Borromean windows of AABB and its parts, in soft-core wells

Particles move in the three-dimensional continuum at zero total momentum, with H = Σkᵢpᵢ² + gΣxᵢⱼ v(rᵢⱼ), p = −i∇ and v(r) = 6 exp(−(r/0.4)²) − exp(−r²). Here k = ħ²/2m is 1 for A and 1 for B, and x is 1 for AA, 1 for AB and 0.8 for BB. Like particles are bosons. For AAB, ABB and AABB, numbered as written, bound the critical g above which H has negative spectrum. Which can be bound while none of their parts is?

Bounds are rounded outwards (lower ones down, upper ones up), which can only narrow a proved window. The table's ratios come from the printed bounds, and are also rounded outwards.

Counting nodes at zero energy shows that p² + gv first binds at g₀ ∈ [4.928, 4.9281]. So a pair binds at g₀(kᵢ + kⱼ)/x, which is in [9.856, 9.857] for AA, [9.856, 9.857] for AB and [12.320, 12.321] for BB.
If the kinetic energy T is at least Σaᵢⱼpᵢⱼ², with each pᵢⱼ conjugate to rᵢⱼ, then H ≥ 0 for g ≤ g₀ min(a/x). The naive shares (kᵢ + kⱼ)/(number of bodies − 1) drop each pair's overall motion, and Hall and Post's (kᵢ + kⱼ)(mᵢ + mⱼ)/Σm do not. Better still, take a simplex with squared edges Dᵢⱼ, put (Dⱼₗ − Dᵢₗ)/2Dᵢⱼ of each spectator's pₗ into pᵢⱼ, match T whenever pᵢ = −pⱼ and the rest vanish, and tune D until a is nearly proportional to x. Shares and their equations are exact rationals, used unrounded, and decimals of a/x are rounded down. In the other direction, a trial state has negative energy above g = ⟨T⟩/⟨−Σxv⟩.

AAB. For AA and AB, the naive a/x = (1, 1) gives 4.928, and Hall and Post's (4/3, 4/3) gives 6.570. Edges D₁₂ = 1 and D₁₃ = 1 give p₁₂ = (p₁ − p₂)/2 and p₁₃ = (p₁ − p₃)/2. Matching needs
a₁₂ + (1/2) a₁₃ = 2
(1/4) a₁₂ + (5/4) a₁₃ = 2
so T = (4/3) p₁₂² + (4/3) (p₁₃² + p₂₃²). Now a/x ≥ (4/3, 4/3), and nothing binds up to 6.570.

ABB. For AB and BB, the naive a/x = (1, 5/4) gives 4.928, and Hall and Post's (4/3, 5/3) gives 6.570. Edges D₁₂ = 21 and D₂₃ = 23 give p₁₂ = (p₁ − p₂)/2 + (1/21)p₃ and p₂₃ = (p₂ − p₃)/2. Matching needs
1.2046 a₁₂ + (1/4) a₂₃ ≈ 2
0.5998 a₁₂ + a₂₃ ≈ 2
so T ≈ 1.422 (p₁₂² + p₁₃²) + 1.147 p₂₃². Now a/x ≥ (1.422, 1.433), and nothing binds up to 7.007.

AABB. For AA, AB and BB, the naive a/x = (2/3, 2/3, 5/6) gives 3.285, and Hall and Post's (1, 1, 5/4) gives 4.928. Edges D₁₂ = 30, D₁₃ = 31 and D₃₄ = 33 give p₁₂ = (p₁ − p₂)/2, p₁₃ = (p₁ − p₃)/2 + (1/62)p₂ + (1/31)p₄ and p₃₄ = (p₃ − p₄)/2. Matching needs
a₁₂ + 0.9365 a₁₃ ≈ 2
(1/4) a₁₂ + 1.4854 a₁₃ + (1/4) a₃₄ ≈ 2
1.1332 a₁₃ + a₃₄ ≈ 2
so T ≈ 1.033 p₁₂² + 1.033 (p₁₃² + p₁₄² + p₂₃² + p₂₄²) + 0.8293 p₃₄². Now a/x ≥ (1.032, 1.033, 1.036), and nothing binds up to 5.085.

Sums of correlated Gaussians (their number and time in brackets) give upper bounds. The last column is the critical g relative to the g at which one of the cluster's pairs first binds, so it is at most 1.
cluster | critical g ≥ | ≤, small basis | ≤, large basis | ratio
AAB | 6.570 | 8.179 (8, 0.1 s) | 8.000 (32, 1.3 s) | [0.666, 0.812]
ABB | 7.007 | 8.718 (8, 0.1 s) | 8.520 (32, 1 s) | [0.710, 0.865]
AABB | 5.085 | 6.779 (10, 0.4 s) | 6.699 (48, 7.0 s) | [0.515, 0.680]
AAB is bound with no bound part for 8.000 < g ≤ 9.856. ABB is bound with no bound part for 8.520 < g ≤ 9.856. AABB has negative spectrum before any pair does, but AAB is only excluded up to 6.570, so which of them binds first is undecided.